Searching for the best lower bound from a fixed number of operators: one B=C bond and one empty orbital of the molecule B=C with its B–C bond stretched to 2.35 Å

The molecule CH₃B (SMILES B=C), with its B–C bond stretched from 1.38 to 2.35 Å. It lies in the yz plane. We keep 4 electrons in 5 atom-centred combinations of RHF/6-31G* orbitals, and freeze the other 10. They are 1 = sp(B→C), 2 = sp(C→B), 3 = px(B), 4 = px(C), 5 = py(B).

Let a_p and b_p remove an up and a down electron from orbital p, and E_pq = a_p†a_q + b_p†b_q. Then H = Σ h_pq E_pq + ½ Σ (pq|rs) (E_pq E_rs − δ_qr E_ps) is defined by these rounded integrals, with h_pq = h_qp and (pq|rs) = (qp|rs) = (rs|pq). Any others are set to zero. That can drop small repulsion integrals, apart from their mean field, which we add to h. With that and the rounding, this H is only a model of the active space. Energies are in millihartree.
h11 = −1423, h22 = −1496, h33 = −1133, h44 = −1322, h55 = −1136, h12 = −145, h34 = −16
(11|11) = 562, (11|22) = 326, (11|33) = 448, (11|44) = 265, (11|55) = 454, (22|22) = 680, (22|33) = 247, (22|44) = 529, (22|55) = 245, (33|33) = 467, (33|44) = 212, (33|55) = 425, (44|44) = 542, (44|55) = 208, (55|55) = 482
(12|12) = 8, (13|13) = 72, (14|14) = 2, (15|15) = 72, (24|24) = 40, (34|34) = 3, (35|35) = 25
(11|34) = −7, (22|12) = −18, (22|34) = −9, (33|12) = −2, (33|34) = −11, (44|12) = −17, (44|34) = −9, (55|12) = −2, (55|34) = −10
(12|34) = 3, (13|14) = 2, (13|23) = 3, (13|24) = 9, (14|24) = 2, (15|25) = 2

E₀ is the lowest energy of this finite-basis H for 4 electrons with total spin 0. ⟨H⟩ is linear in the moments γ_pq = ⟨E_pq⟩ and Γ(pq|rs) = ⟨E_pq E_rs⟩ − δ_qr γ_ps, the spin-free one- and two-electron reduced density matrices (RDMs). As H is real, we can take the state to be real, with γ_pq = γ_qp and Γ(pq|rs) = Γ(rs|pq) = Γ(qp|sr). Minimizing ⟨H⟩ over all values of the moments that meet a chosen set of necessary conditions is a semidefinite program, and gives a lower bound (the variational 2-RDM method, or bootstrap).

Our operators are the excitations E_pq, the triplet excitations M_pq = √6 b_p†a_q, the singlet pairs S_pq = b_q a_p + b_p a_q, the triplet pairs T_pq = √6 a_q a_p, the hole pairs S† and T†, and c_p = √2 a_p and c†. The square roots only clear fractions. Averaging a state over all directions of its spin leaves γ and Γ unchanged, so we always do so, for trial states too. Then γ and Γ determine the averages of our operators' products, through ⟨a_p†a_q⟩ = γ_pq/2, ⟨a_p†b_r†b_s a_q⟩ = [2Γ(pq|rs) + Γ(ps|rq)]/6 and ⟨a_p†a_r†a_s a_q⟩ = [Γ(pq|rs) − Γ(ps|rq)]/6, and the same with a and b exchanged.

The N-representability conditions that we impose are:
- Sum rules, two for the number of electrons and one for the total spin: Σ γ_pp = 4, Σ_r Γ(pq|rr) = 3γ_pq and Σ_r Γ(pr|rq) = 0.
- The square O†O has ⟨O†O⟩ ≥ 0 for every real combination O of the operators in a chosen basis, so that their moment matrix ⟨A†B⟩ is positive semidefinite. It has a block for each type of operator, and the constant 1 counts as type E. Complete blocks give the P (S, T), Q (S†, T†) and G (E, M) conditions.

For a cubic operator O, the three-body terms cancel in the anticommutator {O†, O} = O†O + OO†, which we take as its square. So ⟨{O†, O}⟩ ≥ 0 is one more condition on the same moments (Erdahl). Cubic operators in the basis get blocks of their own, with entries ⟨{A†, B}⟩. The blocks Ec and Ma hold the products E_pq c_r (spin 1/2) and M_pq a_r (spin 3/2), and if complete they give the T2 condition. Sc and Ta hold S_pq c_r (spin 1/2) and T_pq a_r (spin 3/2), and give T1. Not all are independent, as S_pq c_r + S_qr c_p + S_rp c_q = 0.

This H is small enough to diagonalize, so we do that first. To make a trial state, we take the main kets of the exact lowest state, and optimize and round their amplitudes. This trial state, which we don't normalize, gives an upper bound. In its kets, pq creates the singlet pair a_p†b_q† + a_q†b_p†, and pp creates a_p†b_p†.
ψ = 50|12 34⟩ + 32|11 34⟩ + 29|11 44⟩ + 26|22 34⟩ + 19|12 44⟩ + 12|13 24⟩ + 11|22 33⟩ + 10|12 33⟩ + 7|22 44⟩ − 4|11 22⟩ + 4|11 33⟩ − 4|44 55⟩ − 3|33 44⟩ − 3|34 55⟩
Its energy is U ≈ −3675.186. The orbitals hold 1.10, 0.90, 0.90, 1.09 and 0.01 electrons. By the gap we mean U minus the lower bound, and by a gain or loss a rise or fall of the lower bound. We also use E₀ to judge our progress and decide when to stop.

We start with every linear and quadratic operator in the basis. The bound is then −3683.41.

We may add 13 operators, and want the smallest gap. We first choose them greedily. At each step we look for single operators or small groups that would rule out the current minimizer, and shortlist them, mainly by cheap estimates that use ψ. We try each candidate by solving again, and keep the one that raises the bound most per operator. Those that we show or work through are picked afterwards: the winner, and a sample that favours large gains and violations. Choices are made before rounding, and ties or very near ties are broken arbitrarily. Gains, losses and computed bounds follow from the rounded gaps, so a very small gain or loss shows as zero. Moments, matrix entries, weights and other diagnostics are each rounded from unrounded values, so they can disagree in the last digits, or show as zero when small. Numbers are computed in floating point unless they are called proved. Proved bounds are rounded outwards, and the windows between them come from the printed numbers. By the minimizer we mean the optimal moments, taken near their analytic centre if they aren't unique.

The dual solution is a certificate: it writes ⟨H⟩ as the bound plus nonnegative terms, such as weighted squares. A term's slack is its value in ψ, so the slacks add up to the gap and show where the bound, or ψ, falls short. In a tight certificate, an operator's square can therefore have a large weight only if the operator nearly annihilates ψ. A certificate's split into squares isn't unique, so squares that we quote in different places can come from different splits. If a square averages to −v at the minimizer, forcing it up to zero should raise the bound by about kv²/2, where k is its stiffness. A new operator often gains more than that, since it allows other squares too. One extra solve gives the stiffness of every square: 1/k = gᵀ(∇²Φ)⁻¹g, where g is the gradient of that average with respect to the independent moments, and Φ = −μ Σ log det is the interior-point solver's barrier, summed over the blocks and scalar inequalities, at the central path's point with μ = gap/200.

Step 1. The gap is 8.22. We try 22 candidates, and show 13.
Terms with most slack, taking at most one from each block: the square of E22 + 0.95 E44 − 0.33 E21 − 1.74 + … with weight 212 has 1.7; the square of S55 + 0.56 S11 − 0.34 S12 + 0.28 S33 + … with weight 30 has 0.7.
(a) The minimizer has Γ(45|54) = 0.07 (0.00 in ψ; coefficient 0 in ⟨H⟩) and Γ(55|55) = 0.026 (0.005 in ψ). For A = M54a5,
⟨{A†, A}⟩ = 3γ55 − Γ(44|55) − 2Γ(45|54) − 3Γ(55|55) = −0.08
So O = A has ⟨{O†, O}⟩ = −0.080, against 0 in ψ.
Adding M54a5 would give the enlarged matrix the lowest eigenvalue −0.078, whose eigenvector's square has stiffness 330, which suggests a gain of 1.0. It gains 0.90.
(b) The minimizer has Γ(22|22) = 0.209 (0.226 in ψ) and Γ(11|22) = 0.659 (0.674 in ψ). For A = S22c1 and B = S55c2,
⟨{A†, A}⟩ = 8 − 4γ11 − 8γ22 + 4Γ(11|22) + 4Γ(22|22) = 0.001
⟨{A†, B}⟩ = −4Γ(15|25) = 0.47, ⟨{B†, B}⟩ = 8 − 4γ22 − 8γ55 + 4Γ(22|55) + 4Γ(55|55) = 4.27
So O = A − 0.1B has ⟨{O†, O}⟩ = −0.050, against 0.039 in ψ.
Adding S22c1 and S55c2 would give eigenvalue −0.050 and stiffness 670, so we expect 0.84. They gain 0.54, though neither helps alone.
Gains from other candidates: E15c2, E51c2 and E52c1 → 0.27; M11a3 and M22a3 → 0.48; M11a4 and M22a4 → 1.01; M21a4 and M41a2 → 0.20; M22a3 and M41a2 → 0.31; M31a2 → 0.37; M41a2 → 0.07; S12c5 and S15c2 → 0.43; S12c5 and S25c1 → 0.43; S15c2 and S25c1 → 0.43; S34c2, S44c1 and S44c2 → 0.65.
We keep M54a5, which takes two electrons from px(C) and py(B) and puts one into py(B).

Step 2. The gap is 7.32. We try 22 candidates, and show 9.
Slack in each block or other part of the certificate, leaving out any that rounds to zero: E 4.2, M 0.5, S 1.5, S† 0.5, T 0.6.
The off-diagonal moments that lower the minimizer's energy most, relative to ψ, are Γ(15|15) = −0.09 (−0.05 in ψ; coefficient 72 in ⟨H⟩), Γ(15|51) = −0.04 (0.00 in ψ; coefficient 72 in ⟨H⟩), Γ(13|13) = −0.043 (−0.019 in ψ; coefficient 72 in ⟨H⟩) and Γ(13|42) = −0.304 (−0.273 in ψ; coefficient 18 in ⟨H⟩).
The minimizer has Γ(11|44) = 1.30 (1.26 in ψ) and Γ(24|42) = −0.62 (−0.66 in ψ; coefficient 40 in ⟨H⟩). For A = M41a2,
⟨{A†, A}⟩ = 3γ44 + Γ(11|22) − 2Γ(11|44) − Γ(12|21) − Γ(14|41) − 2Γ(22|44) − Γ(24|42) = −0.0058
So O = A has ⟨{O†, O}⟩ = −0.0058, against 0.022 in ψ.
Adding M41a2 would give eigenvalue −0.0058 and stiffness 1100, so we expect 0.02. It gains 0.01.
Other candidates:
add | lowest eigenvector of the enlarged matrix | eigenvalue −v | eigenvector's square in ψ | k | kv²/2 | gain
M11a4, M12a4, M21a4, M33a4, M41a2 | 0.6 M41a2 + 0.5 M33a4 − 0.4 M12a4 − 0.3 M21a4 + … | −0.067 | 0.0087 | 330 | 0.74 | 1.30
M12a4, M21a4, M41a2 | 0.9 M41a2 − 0.3 M12a4 − 0.2 M21a4 + 0.03 M54a5 | −0.038 | 0.015 | 480 | 0.35 | 0.35
M31a4, M32a3, M32a4 | 0.7 M31a4 − 0.6 M32a4 − 0.3 M32a3 | −0.051 | 0.0077 | 130 | 0.17 | 0.17
M53a5 | M54a5 + 0.2 M53a5 | −0.0028 | 0 | 1800 | 0.01 | 0.03
S11c2, S33c1, S34c2, S44c1, S44c2 | 0.7 S44c1 − 0.6 S44c2 + 0.3 S11c2 − 0.3 S34c2 + … | −0.10 | 0.013 | 130 | 0.65 | 0.59
S11c2, S34c2, S44c1, S44c2 | 0.7 S44c1 − 0.6 S44c2 − 0.3 S34c2 + 0.2 S11c2 | −0.088 | 0.014 | 120 | 0.46 | 0.49
S22c1, S55c2 | S22c1 − 0.1 S55c2 | −0.043 | 0.038 | 540 | 0.50 | 0.30
S34c2, S44c1, S44c2 | 0.7 S44c1 − 0.6 S44c2 − 0.3 S34c2 | −0.079 | 0.013 | 120 | 0.37 | 0.40
We keep M11a4, M12a4, M21a4, M33a4 and M41a2. To see why M33a4 and M11a4 go together, note that M33a4|13 24⟩ = M11a4|12 34⟩. These kets have amplitudes 12 and 50 in ψ, so they cancel in M33a4 − 0.24 M11a4. Its square averages to 0.019 in ψ, against 0.13 for M33a4 alone. The new certificate has M11a4 in the square of M54a5 − 0.79 M33a4 − 0.67 M41a2 + 0.24 M11a4 + …, with weight 20, and its cross terms with M11a4 supply 15 of the coefficient 72 of Γ(13|31) in ⟨H⟩.

Step 3. The gap is 6.02. We try 23 candidates, and show 10.
Terms with most slack: the square of E22 + 0.85 E44 − 0.31 E21 − 1.73 + … with weight 239 has 1.3; the square of S55 + 0.32 S11 + 0.17 S33 − 0.08 S12 + … with weight 55 has 0.7; the square of S11† + 0.96 S12† + 0.49 S22† + 0.29 S33† + … with weight 22 has 0.7.
(a) The minimizer has Γ(11|22) = 0.654 (0.674 in ψ) and Γ(15|25) = −0.11 (−0.05 in ψ; coefficient 4 in ⟨H⟩). For A = S11c2 and B = S55c1,
⟨{A†, A}⟩ = 8 − 8γ11 − 4γ22 + 4Γ(11|11) + 4Γ(11|22) = 0.038
⟨{A†, B}⟩ = −4Γ(15|25) = 0.44, ⟨{B†, B}⟩ = 8 − 4γ11 − 8γ55 + 4Γ(11|55) + 4Γ(55|55) = 3.38
So O = A − 0.1B has ⟨{O†, O}⟩ = −0.016, against 0.031 in ψ.
Adding S11c2 and S55c1 would give eigenvalue −0.020 and stiffness 260, so we expect 0.05. They gain 0.04, though neither helps alone.
(b) The minimizer has Γ(11|22) = 0.654 (0.674 in ψ) and Γ(15|25) = −0.11 (−0.05 in ψ; coefficient 4 in ⟨H⟩). For A = S11c2, B = S33c2 and C = S55c1,
⟨{A†, A}⟩ = 8 − 8γ11 − 4γ22 + 4Γ(11|11) + 4Γ(11|22) = 0.038
⟨{A†, B}⟩ = 4Γ(13|13) = −0.16, ⟨{B†, B}⟩ = 8 − 4γ22 − 8γ33 + 4Γ(22|33) + 4Γ(33|33) = 1.22
⟨{A†, C}⟩ = −4Γ(15|25) = 0.44, ⟨{B†, C}⟩ = 0, ⟨{C†, C}⟩ = 8 − 4γ11 − 8γ55 + 4Γ(11|55) + 4Γ(55|55) = 3.38
So O = A + 0.1B − 0.1C has ⟨{O†, O}⟩ = −0.036, against 0.024 in ψ.
Adding S11c2, S33c2 and S55c1 would give eigenvalue −0.039 and stiffness 270, so we expect 0.21. They gain 0.14, though none of them helps alone.
(c) The minimizer has γ33 = 0.86 (0.90 in ψ) and γ34 = 0.633 (0.602 in ψ; coefficient −32 in ⟨H⟩). For A = M31a2 and B = M41a2,
⟨{A†, A}⟩ = 3γ33 + Γ(11|22) − 2Γ(11|33) − Γ(12|21) − Γ(13|31) − 2Γ(22|33) − Γ(23|32) = −0.027
⟨{A†, B}⟩ = 3γ34 − 2Γ(11|34) − Γ(13|41) − 2Γ(22|34) − Γ(23|42) = 0.029, ⟨{B†, B}⟩ = 3γ44 + Γ(11|22) − 2Γ(11|44) − Γ(12|21) − Γ(14|41) − 2Γ(22|44) − Γ(24|42) = 0.03
So O = A − 0.4B has ⟨{O†, O}⟩ = −0.045, against 0.014 in ψ.
Adding M31a2 would give eigenvalue −0.054 and stiffness 440, so we expect 0.64. It gains 0.62.
Gains from other candidates: M11a3 → 0.19; M12a3 → 0.11; M13a4 and M31a4 → 0.01; M22a3 → 0.19; M43a4 → 0.04; S14c2 and S44c3 → 0.17; S24c1 and S44c3 → 0.18.
We keep M31a2, which takes two electrons from sp(B→C) and sp(C→B) and puts one into px(B). The new certificate has M31a2 in the square of M31a2 + 0.26 M33a4 − 0.25 M41a2 + 0.07 M12a4 + …, with weight 18, and its cross terms with M31a2 supply −27 of the coefficient −32 of γ34 in ⟨H⟩.

In tables, O combines the new operators, and perhaps some already in the basis, so that its square has a negative average at the minimizer.

Steps 4 to 6, showing only what we keep:
step | gap | add | O | ⟨{O†, O}⟩ | in ψ | gain
4 | 5.40 | M12a3, M21a3 | M12a3 + M31a2 + 0.8 M21a3 − 0.5 M11a4 − 0.3 M21a4 | −0.16 | 0.040 | 1.17
5 | 4.23 | M43a4 | M12a3 + 0.7 M21a3 + 0.7 M43a4 − 0.5 M11a4 + 0.3 M12a4 | −0.048 | 0.023 | 0.40
6 | 3.83 | M53a5 | M12a3 + 0.8 M21a3 + 0.7 M43a4 + 0.6 M53a5 − 0.5 M11a4 + 0.3 M12a4 | −0.0089 | 0.023 | 0.11

With 11 operators added, the bound is −3678.91 and the gap is 3.72. The search takes one more step, which we undo because it gains little per operator. From now on we allow only 11 operators, instead of 13.

Later choices can make earlier ones redundant, so we next try swaps. We take out each of the added operators in turn, try up to 20 likely others in its place, and list the best of them. For up to seven rounds we make the best swap, unless it gains very little. After the first round, a table may show only the best swap and a random sample of the others.

Swap 1. The gap is 3.72.
Terms with most slack: the square of E22 + 0.94 E44 − 0.3 E21 − 1.81 + … with weight 216 has 1.4; the square of S12† + 0.88 S11† + 0.61 S22† + 0.13 S33† + … with weight 45 has 0.8.
Off the diagonal, the energy is lowered most by Γ(15|15) = −0.072 (−0.045 in ψ; coefficient 72 in ⟨H⟩), Γ(15|51) = −0.023 (0.000 in ψ; coefficient 72 in ⟨H⟩), Γ(13|13) = −0.028 (−0.019 in ψ; coefficient 72 in ⟨H⟩) and γ34 = 0.616 (0.602 in ψ; coefficient −32 in ⟨H⟩).
take out | gap without it | put in | gap then
M11a4 | 5.50 | M22a4 | 3.72
M12a3 | 5.14 | M11a3 | 4.42
M12a4 | 4.44 | M11a3 | 4.39
M21a3 | 4.99 | M11a3 | 4.32
M21a4 | 5.54 | M11a3 | 4.75
M31a2 | 4.86 | M11a3 | 4.79
M33a4 | 5.92 | M22a4 | 3.72
M41a2 | 4.28 | M11a3 | 4.22
M43a4 | 4.23 | M11a3 | 4.03
M53a5 | 3.83 | M22a3 | 3.81
M54a5 | 5.02 | M22a4 | 3.72
These swaps would gain very little, if anything, so we stop.

A greedy search favours the blocks that it has already opened. So for each block that lacks more than 5 operators at the start, we also try filling it first, and using the others only once it stops gaining. In both stages we undo any last steps that gain little per operator. These are the operators picked, with the gap after each:
Block Ec first: E12c5, E15c2, E51c2 and E52c1 → 7.64; M54a5 → 7.32; M11a4, M12a4, M21a4, M33a4 and M41a2 → 6.02; M31a2 → 5.40.
Block Ma first: we end with the same operators as the greedy search.
Block Sc first: S22c1 and S55c2 → 7.68; S55c1 → 7.22; S23c4 → 6.65; S44c1 and S44c2 → 6.16; S11c2, S24c3 and S33c2 → 5.25; S34c1 → 5.02; S33c1 → 4.93.
Block Ta first: we find no operator or small group in it that is worth adding.
We also try a beam search, with a tighter shortlist. It extends each basis by only its most promising candidates, and keeps the best four such bases of each size, counting those with equal gaps as one. It picks these, with the gap after each: M11a4 and M22a4 → 7.21; M31a2 → 6.59; M21a3 → 6.36; M12a3 and M21a4 → 4.81; M43a4 → 4.80; M12a4, M33a4 and M41a2 → 3.83; M53a5 → 3.72.

We can also work downwards, by completing blocks and then repeatedly dropping the new operators that the certificate needs least, until few enough are left:
blocks completed | new operators | gap with them all | left after pruning | gap
Ec | 125 | 0.908 | E12c1, E13c3, E15c5, E22c2, E32c3, E33c1, E42c4, E44c1, E44c2, E51c5, E52c5 | 6.15
Ma | 50 | 2.748 | M11a2, M12a3, M12a4, M21a2, M21a4, M22a3, M31a2, M31a4, M32a4, M41a2, M41a3 | 5.34
Sc | 50 | 3.36 | S11c2, S11c4, S22c1, S22c3, S22c4, S23c1, S33c2, S44c1, S44c2, S55c1, S55c2 | 5.85

The greedy choice is still the best that we kept, with a gap of 3.72.

Completing every cubic block would leave a gap of 0.838.

The sum-of-squares certificate for the conditions that we chose, rounded to rational numbers and verified in exact arithmetic, proves E₀ ≥ −3678.91. These are some of its main squares:
weight | operator | slack
216 | E22 + 0.94 E44 − 0.3 E21 − 1.81 + … | 1.42
45 | S12† + 0.88 S11† + 0.61 S22† + 0.13 S33† + … | 0.83
21 | S12 − 0.92 S22 − 0.59 S11 − 0.24 S44 + … | 0.16
39 | M33a4 − 0.51 M54a5 − 0.42 M11a4 − 0.24 M21a4 + … | 0.04
27 | M31a2 − 0.3 M41a2 + 0.18 M12a4 + 0.13 M12a3 + … | 0.06
14 | M12a3 − 0.92 M54a5 + 0.74 M21a3 + 0.56 M43a4 + … | 0.33
The operator S12† + 0.9 S22† puts an electron into the bonding combination of sp(B→C) and sp(C→B), φ1 + 0.9φ2 (where φ_p is orbital p), which already holds 1.88 electrons. So its square averages to only 0.18 in ψ, against 1.3 for S12† alone.
The operator S12 − 0.9 S11 takes an electron from the antibonding combination of sp(C→B) and sp(B→C), φ2 − 0.9φ1, which holds only 0.12 electrons. So its square averages to only 0.17 in ψ, against 1.3 for S12 alone.
Note that (M21a3)†|22 34⟩ = −(M12a3)†|11 34⟩. These kets have amplitudes 26 and 32 in ψ, so they cancel in the adjoint of M21a3 + 0.81 M12a3. Its square averages to 0.18 in ψ, against 0.78 for M21a3 alone.

With the trial state, we have proved −3678.91 ≤ E₀ ≤ −3675.18, a window of 3.73. Our earlier diagonalization gave E₀ ≈ −3675.26, so the lower bound is off by 3.65 and the upper by 0.08.